Ising model on the star lattice, with J₁, J₂, J₃ and Y

The infinite star lattice has sites (0,−5), (−5,0), (5,0), (3,1), (1,3), (0,5), repeated with periods (4,4) and (−4,8), with metric R² = x² + xy + y². Each site has a spin σ = ±1, and H = Σ J σᵢσⱼ + Σ Y σᵢσⱼσₖσₗ, counting each pair once, with couplings labelled by symmetry class. Y acts on every image of the 4-site cluster (4,−1), (5,0), (3,1), (1,3) (1 per site).

class | R² | example | pairs per site
1 | 3 | (5,0) to (3,1) | 1
2 | 4 | (3,1) to (1,3) | 1/2
3 | 13 | (5,0) to (1,3) | 2

Bound the ground-state energy per site, E₀, for (J₁, J₂, J₃, Y) = (3, 2, 1, −1), (3, −1, 1, 1), (3, 1, −1, 1) and (−10, 11, −8, 5).

With spatial averages C = ⟨σᵢσⱼ⟩ and U = ⟨σᵢσⱼσₖσₗ⟩, the energy per site is E = J₁C₁ + (1/2)J₂C₂ + 2J₃C₃ + YU. An inequality that holds in every state of a small cluster can be averaged over all the cluster's symmetry images. That makes it a linear constraint on these moments in any configuration, periodic or not. Below, a, b, c, … are the values on a cluster's sites, in order, and brackets give the classes of their pairs. Each step adds a constraint that the last optimum violates, and minimizes E again. The steps were picked from a wider search, with the final certificate known.

For (3, 2, 1, −1), E = 3C₁ + C₂ + 2C₃ − U. Term by term, E ≥ −7 at the moments (C₁, C₂, C₃, U) = (−1, −1, −1, 1).
On the triangle a (4,−1), b (5,0), c (1,3) [ab in class 1; ac, bc in 3], ⟨(a+b+c)²⟩ = 3 + 2C₁ + 4C₃ ≥ 1, as the sum is odd, so L₁ = 1 + C₁ + 2C₃ ≥ 0. It was −2 at the last optimum; now linear programming gives E ≥ −5 at (−1, −1, 0, 1).
On the equilateral triangle a (4,−1), b (5,0), c (3,1) [all pairs in class 1], (a+b+c)² ≥ 1 gives L₂ = 1 + 3C₁ ≥ 0. It was −2; now E ≥ −11/3 at (−1/3, −1, −1/3, 1).
On (5,0), (3,1), (1,3) [ab in 1; bc in 2; ac in 3], (a+b+c)² ≥ 1 gives L₃ = 1 + C₁ + C₂ + C₃ ≥ 0. It was −2/3; now E ≥ −3 at (−1/3, −1/3, −1/3, 1).
The certificate is E + 3 = (1/2)L₁ + (1/2)L₂ + L₃ + (1 − U), in which no term is negative. From above, a search of periodic cells suggests σ = −1 only where x ≡ 0, 3, 5 mod 8 (12-site cell). Per cell 8 of 12, 4 of 6 and 16 of 24 pairs are antiparallel, which matches the optimum, so E₀ = −3.
Relative to the ordering energy (a uniformly random configuration’s energy minus this one’s), 3, the gap went 133%, 67%, 22%, 0, and dropping one constraint reopens it to 22% (L₁), 33% (L₂) or 22% (L₃). For general couplings the multipliers are (4J₃ − J₂)/4 on L₁, (4J₁ − J₂ − 4J₃)/12 on L₂, J₂/2 on L₃ and −Y on (1 − U). Varying Y alone, the proof holds for Y ≤ 0.

For (3, −1, 1, 1), E = 3C₁ − (1/2)C₂ + 2C₃ + U. With L₁ to L₃, E ≥ −19/6 at (−1/3, 1, −1/3, −1).
On a (4,−1), b (5,0), c (3,1), d (1,3) [ab, ac, bc in 1; cd in 2; ad, bd in 3; abcd in U], ⟨(1−a)(1−b)(1−c)(1−d) + (1+a)(1+b)(1+c)(1+d)⟩ = 2 + 6C₁ + 2C₂ + 4C₃ + 2U, so L₄ = 1 + 3C₁ + C₂ + 2C₃ + U ≥ 0. It was −2/3; now E ≥ −5/2 at (−1/3, 1, −1/3, −1/3).
The certificate is E + 5/2 = L₄ + (3/2)(1 − C₂). Take σ = +1 only where x ≡ 0 mod 2 (6-site cell). Per cell 4 of 6, 0 of 3 and 8 of 12 pairs are antiparallel, which matches the optimum, so E₀ = −5/2.
Relative to the ordering energy, 5/2, the gap went 27%, 0, and dropping one constraint reopens it to 27% (L₄).

For (3, 1, −1, 1), E = 3C₁ + (1/2)C₂ − 2C₃ + U. With L₁ to L₄, E ≥ −9/2 at (−1/3, −1, 1, −1).
On the sites of L₁, (a+b−c)² ≥ 1 gives L₅ = 1 + C₁ − 2C₃ ≥ 0. It was −4/3; now E ≥ −5/2 at (−1/3, 1/3, 1/3, −1).
The certificate is E + 5/2 = (1/2)L₄ + (3/2)L₅ + (1/2)(1 + U). Take σ = −1 only where x − y ≡ 1, 2, 3 mod 8 (12-site cell). Per cell 8 of 12, 2 of 6 and 8 of 24 pairs are antiparallel, which matches the optimum, so E₀ = −5/2.
Relative to the ordering energy, 5/2, the gap went 80%, 0, and dropping one constraint reopens it to 27% (L₄) or 80% (L₅). The simpler choice of σ = −1 only where x + 2y ≡ 4, 5 mod 6 (6-site cell) has moments (−1/3, −1, 1/3, 1/3), so the certificate's nonzero term is 1 + U = 4/3, and it lies (1/2)·(4/3) = 2/3 above the lower bound.

For (−10, 11, −8, 5), E = −10C₁ + (11/2)C₂ − 16C₃ + 5U. With L₁ to L₅, E ≥ −73/2 at (1, −1, 1, −1).
On the sites of L₃, (b+c−a)² ≥ 1 gives L₆ = 1 − C₁ + C₂ − C₃ ≥ 0. It was −2; now E ≥ −51/2 at (1, 1, 1, −1).
On the sites of L₄, ⟨(1−a)(1−b)(1+c)(1+d) + (1+a)(1+b)(1−c)(1−d)⟩ = 2 − 2C₁ + 2C₂ − 4C₃ + 2U, so L₇ = 1 − C₁ + C₂ − 2C₃ + U ≥ 0. It was −2; now E ≥ −31/2 at (1, 1, 1, 1).
The certificate is E + 31/2 = (11/2)L₇ + (9/2)(1 − C₁) + 5(1 − C₃) + (1/2)(1 − U). Take σ = +1 everywhere. Per cell 0 of 6, 0 of 3 and 0 of 12 pairs are antiparallel, which matches the optimum, so E₀ = −31/2.
Relative to the ordering energy, 31/2, the gap went 135%, 65%, 0, and dropping one constraint reopens it to 65% (L₇). As C₂ = 1 + L₇ − (1 − C₁) − 2(1 − C₃) + (1 − U), and C₂ ≤ 1 always, any configuration within ε of E₀ has 1 − (2/5)ε ≤ C₂ ≤ 1.

The searches whose results were kept took 0.5 s.